How many s, p and d electrons does Mo²⁹⁺ have?

Mo²⁹⁺ (aluminium-like molybdenum) has 13 electrons and a fixed nucleus, with H = Σᵢ(−½∇ᵢ² − 42/rᵢ) + W (continuum, nonrelativistic, atomic units), where W sums 1/rᵢⱼ over 78 pairs. Let n count the electrons with orbital angular momentum l. Bound ⟨n⟩ in an exact ground state, of energy E.

Bounds are rounded outwards (lower ones down, upper ones up). The gap and percentages come from the printed numbers.

The Hartree–Fock determinant [Ne] 3s² 3p ²P° gives E ≤ −3359.3. So for any number t, a lower bound L on H + tn gives, in the ground state, t⟨n⟩ ≥ L − E ≥ L + 3359.3. Smearing the 13 electrons to Gaussians of width s lowers their repulsion, and their difference from a screening charge (charges q shaped like exp(−r²/a²)) has a positive Coulomb energy. Dropping that square gives Onsager's inequality W ≥ Σᵢu(rᵢ) − D, with u(r) = maxₛ[Σq erf(r/√(a² + s²))/r − 1/(√(2π)s)] and D = ΣΣqq′/√(π(a² + a′²)). That leaves independent electrons, whose lowest levels we add up. At t = 0, (q, a) = (1.8, 0.037), (6.6, 0.11), (4.6, 0.31) gives D ≤ 469.73 (the unrounded sum of self-energies near 34.9, 158, 27.2 and cross terms near 116, 29.9, 104). At a few radii, with one term for each Gaussian and the smeared electron's self-energy last, adding the terms as rounded:

r | best s | u(r) | screened charge 42 − ru
0.02 | 0.026 | 42 + 65 + 17 − 15 = 109 | 39.8
0.05 | 0.034 | 30.3 + 60.8 + 16.5 − 11.7 = 95.9 | 37.2
0.1 | 0.051 | 17.6 + 49.9 + 16.0 − 7.8 = 75.7 | 34.4
0.2 | 0.093 | 9.0 + 31.4 + 14.2 − 4.3 = 50.3 | 31.9
0.5 | 0.24 | 3.59 + 13.10 + 8.54 − 1.66 = 23.57 | 30.2
1 | 0.51 | 1.79 + 6.56 + 4.52 − 0.78 = 12.09 | 29.9

Lower bounds on the filled levels of −½∇² − 42/r + u are 1s² −780.19, 2s² −156.36, 2p⁶ −149.99, 3s² −61.13, 3p −58.85, so E ≥ −2954.15 − 469.73 ≥ −3423.9. That gap, 64.6 or 1.9% of the upper bound's size, gets divided by t, so t can't be small, while a large t distorts the atom.

The term tn shifts every level of one l by t, so t > 0 bounds the count from below and t < 0 from above. Each time the screening is refitted and the levels are refilled. An l that the determinant leaves empty is only lowered. The table has the best t of a round series, and, if that gives information, a smaller and a larger one.

l | t | L | count
s | 50 | −3219.4 | ≥ 2.7
s | 100 | −3022.0 | ≥ 3.3
s | 200 | −2821.9 | ≥ 2.6
s | −50 | −3747.2 | ≤ 7.8
s | −100 | −4097.2 | ≤ 7.4
s | −200 | −5114.8 | ≤ 8.8
p | 50 | −3120.3 | ≥ 4.7
p | 100 | −2828.9 | ≥ 5.3
p | 200 | −2818.7 | ≥ 2.7
p | −50 | −3869.4 | ≤ 10.3
p | −100 | −4322.0 | ≤ 9.7
p | −200 | −5421.9 | ≤ 10.4
d | −50 | −3558.3 | ≤ 4.0
d | −100 | −3717.0 | ≤ 3.6
d | −200 | −4759.6 | ≤ 7.1

With the s levels raised by 100, (q, a) = (1.8, 0.039), (5.2, 0.1), (6.1, 0.32) gives D ≤ 431.00 and, per electron, the lower bounds 1s² −685.47, 2p⁶ −153.53, 3p⁵ −59.77, so H + tn ≥ −2590.97 − 431.00 ≥ −3022.0. Compared with t = 0, the filling has 4 more in 3p, with 2 fewer in 2s and 2 fewer in 3s. Hence the s count is ≥ (−3022.0 + 3359.3)/100 ≥ 3.3.

With the s levels lowered by 100, (q, a) = (2, 0.038), (7.2, 0.12), (3.7, 0.37) gives D ≤ 457.92 and, per electron, the lower bounds 1s² −881.34, 2s² −257.28, 3s² −161.72, 2p⁶ −150.98, 4s −132.63, so H + tn ≥ −3639.19 − 457.92 ≥ −4097.2. Compared with t = 0, the filling has 1 more in 4s, with 1 fewer in 3p. Hence the s count is ≤ (−4097.2 + 3359.3)/(−100) ≤ 7.4.

With the p levels lowered by 100, (q, a) = (1.8, 0.039), (5.2, 0.1), (6.1, 0.32) gives D ≤ 431.00 and, per electron, the lower bounds 1s² −785.47, 2p⁶ −253.53, 3p⁵ −159.77, so H + tn ≥ −3890.97 − 431.00 ≥ −4322.0. Compared with t = 0, the filling has 4 more in 3p, with 2 fewer in 2s and 2 fewer in 3s. Hence the p count is ≤ (−4322.0 + 3359.3)/(−100) ≤ 9.7.

Taking the best rows, and that each count lies between 0 and 13:

l | determinant | certified
s | 2 + 2 + 2 | 3.3 to 7.4
p | 6 + 1 | 5.3 to 9.7
d | 0 | 0.0 to 3.6

The lower bounds account for 8.6 of the 13 electrons, or 66%. The table shows a positive mean count for s and p, and leaves that open for d.